How small can the francium atom be?

The francium atom has 87 electrons and a fixed nucleus, with H = Σᵢ(−½∇ᵢ² − 87/rᵢ) + W (continuum, nonrelativistic, atomic units), where W sums 1/rᵢⱼ over 3741 pairs. What do bounds on energies prove about ⟨Σrᵢ⟩, ⟨Σrᵢ²⟩ and ⟨Σ1/rᵢ²⟩ in an exact ground state, of energy E?

Bounds are rounded outwards (lower ones down, upper ones up), as are the two percentages that pin ⟨Σ1/rᵢ²⟩. The gap and percentages come from the printed numbers.

The Hartree–Fock determinant [Rn] 7s ²S gives E ≤ −22475. So for an observable A and any number t, a lower bound L on H + tA gives, in the ground state, t⟨A⟩ ≥ L − E ≥ L + 22475. Smearing the 87 electrons to Gaussians of width s lowers their repulsion, and their difference from a screening charge (charges q shaped like exp(−r²/a²)) has a positive Coulomb energy. Dropping that square gives Onsager's inequality W ≥ Σᵢu(rᵢ) − D, with u(r) = maxₛ[Σq erf(r/√(a² + s²))/r − 1/(√(2π)s)] and D = ΣΣqq′/√(π(a² + a′²)). That leaves independent electrons, whose lowest levels we add up. At t = 0, (q, a) = (4, 0.025), (16.1, 0.095), (38, 0.3), (26.9, 1) gives D ≤ 8768.68 (the unrounded sum of self-energies near 255, 1089, 1920, 289 and cross terms near 740, 570, 121, 2194, 486, 1105). At a few radii, with one term for each Gaussian and the smeared electron's self-energy last, adding the terms as rounded:

r | best s | u(r) | screened charge 87 − ru
0.01 | 0.013 | 154 + 189 + 143 + 30 − 31 = 485 | 82.2
0.03 | 0.017 | 112 + 182 + 142 + 30 − 23 = 443 | 73.7
0.1 | 0.036 | 39.9 + 134.6 + 136.9 + 30.2 − 11.1 = 330.5 | 54.0
0.3 | 0.086 | 13.3 + 53.6 + 104.6 + 29.4 − 4.6 = 196.3 | 28.1
1 | 0.31 | 4.00 + 16.10 + 37.96 + 22.15 − 1.29 = 78.92 | 8.1
3 | 1.2 | 1.33 + 5.36 + 12.66 + 8.91 − 0.33 = 27.93 | 3.2
10 | 4.2 | 0.400 + 1.609 + 3.797 + 2.687 − 0.095 = 8.398 | 3.0

Lower bounds on the filled levels of −½∇² − 87/r + u are 1s² −3314.60, 2s² −572.34, 2p⁶ −554.31, 3s² −142.54, 3p⁶ −133.41, 3d¹⁰ −115.98, 4s² −35.07, 4p⁶ −30.87, 4d¹⁰ −22.99, 4f¹⁴ −12.08, 5s² −7.57, 5p⁶ −5.98, 5d¹⁰ −3.21, 6s² −1.37, 6p⁶ −1.00, 6d −0.54, so E ≥ −14091.86 − 8768.68 ≥ −22861. That gap, 386 or 1.7% of the upper bound's size, gets divided by t, so t can't be small, while a large t distorts the atom.

The virial theorem puts the kinetic energy at T ≤ 22861. Hardy's inequality gives ⟨Σ1/rᵢ²⟩ ≤ 8T ≤ 182888. Filling oscillator shells, 2 × 1.5 + 6 × 2.5 + 12 × 3.5 + 20 × 4.5 + 30 × 5.5 + 17 × 6.5 = 425.5, gives ⟨Σrᵢ²⟩ ≥ 425.5²/2T ≥ 3. Filling hydrogenic ones gives ⟨Σ1/rᵢ⟩ ≤ 2√((2/2 + 8/8 + 18/18 + 32/32 + 27/50)T) ≤ 645, so ⟨Σrᵢ⟩ ≥ 87²/645 ≥ 11.7. Adding tA to the one-electron potential, and refitting the screening, gives, around the best t:

A | t | L | ⟨A⟩
Σ1/rᵢ² | −0.02 | −23742 | ≤ 63350
Σ1/rᵢ² | −0.05 | −25461 | ≤ 59720
Σ1/rᵢ² | −0.1 | −31096 | ≤ 86210
Σ1/rᵢ² | 0.03 | −21786 | ≥ 22966
Σ1/rᵢ² | 0.07 | −20653 | ≥ 26028
Σ1/rᵢ² | 0.15 | −18982 | ≥ 23286
Σrᵢ | 50 | −21045 | ≥ 28.6
Σrᵢ | 100 | −19519 | ≥ 29.5
Σrᵢ | 200 | −16796 | ≥ 28.3
Σrᵢ² | 30 | −22129 | ≥ 11
Σrᵢ² | 70 | −21463 | ≥ 14
Σrᵢ² | 150 | −20412 | ≥ 13

With the term 70r², (q, a) = (2.5, 0.02), (9.7, 0.065), (24.8, 0.18), (49.9, 0.45) gives D ≤ 10874.70 and, per electron, the lower bounds 1s² −3275.16, 2s² −534.09, 2p⁶ −515.80, 3s² −106.90, 3p⁶ −97.67, 3d¹⁰ −79.83, 4s² 0.13, 4p⁶ 4.37, 4d¹⁰ 12.34, 4f¹⁴ 23.14, 5s² 40.12, 5p⁶ 42.26, 5d¹⁰ 46.10, 5f⁹ 50.51, so H + tA ≥ −10588.19 − 10874.70 ≥ −21463. Hence ⟨Σrᵢ²⟩ ≥ (−21463 + 22475)/70 ≥ 14. Compared with t = 0, this filling has 9 more in 5f, with 2 fewer in 6s, 6 fewer in 6p and 1 fewer in 6d.

With the term 100r, (q, a) = (2.5, 0.02), (9.8, 0.065), (26.6, 0.18), (47.9, 0.44) gives D ≤ 11242.40 and, per electron, the lower bounds 1s² −3262.89, 2s² −517.89, 2p⁶ −500.33, 3s² −85.02, 3p⁶ −76.25, 3d¹⁰ −59.48, 4s² 29.18, 4p⁶ 33.27, 4d¹⁰ 40.88, 4f¹⁴ 50.93, 5s² 73.06, 5p⁶ 75.10, 5d¹⁰ 78.73, 5f⁹ 82.86, so H + tA ≥ −8276.32 − 11242.40 ≥ −19519. Hence ⟨Σrᵢ⟩ ≥ (−19519 + 22475)/100 ≥ 29.5.

The term −0.05/r² lowers the effective l of s states to √(¼ − 0.1) − ½ = −0.11. Then (q, a) = (3.6, 0.021), (15.7, 0.088), (38.1, 0.29), (27.5, 0.97) gives D ≤ 8919.09 and, per electron, the lower bounds 1s² −4314.06, 2s² −672.16, 2p⁶ −577.81, 3s² −164.40, 3p⁶ −138.11, 3d¹⁰ −117.61, 4s² −40.61, 4p⁶ −31.88, 4d¹⁰ −23.18, 4f¹⁴ −11.98, 5s² −8.91, 5p⁶ −6.16, 5d¹⁰ −3.20, 6s² −1.60, 6p⁶ −1.06, 7s −0.60, so H + tA ≥ −16541.82 − 8919.09 ≥ −25461. Hence ⟨Σ1/rᵢ²⟩ ≤ (−25461 + 22475)/(−0.05) ≤ 59720.

For comparison, per electron in the determinant's (not canonical) orbitals:

subshell | ⟨1/r²⟩ | ⟨r⟩ | ⟨r²⟩
1s | 14977 | 0.0174 | 0.000404
2s | 1691 | 0.0729 | 0.00622
2p | 565 | 0.0615 | 0.00458
3s | 392 | 0.182 | 0.0378
3p | 131 | 0.173 | 0.0346
3d | 76.8 | 0.150 | 0.0263
4s | 104 | 0.393 | 0.174
4p | 34.5 | 0.394 | 0.176
4d | 19.2 | 0.394 | 0.178
4f | 11.4 | 0.389 | 0.178
5s | 24.3 | 0.839 | 0.785
5p | 7.80 | 0.885 | 0.877
5d | 3.64 | 1.02 | 1.18
6s | 3.79 | 2.02 | 4.55
6p | 1.08 | 2.32 | 6.07
7s | 0.229 | 6.63 | 49.6
sum over all 87 | 39977 | 57.8 | 120

So ⟨Σ1/rᵢ²⟩, of which 1s supplies 75%, is pinned between 65% and 150% of the determinant's value. The bound on ⟨Σrᵢ⟩ reaches 51% (from T alone, 20%), and that on ⟨Σrᵢ²⟩, of which 7s supplies 41%, reaches 12% (from T alone, 2.5%). Neither gets an upper bound, since for t < 0 the energy is unbounded below.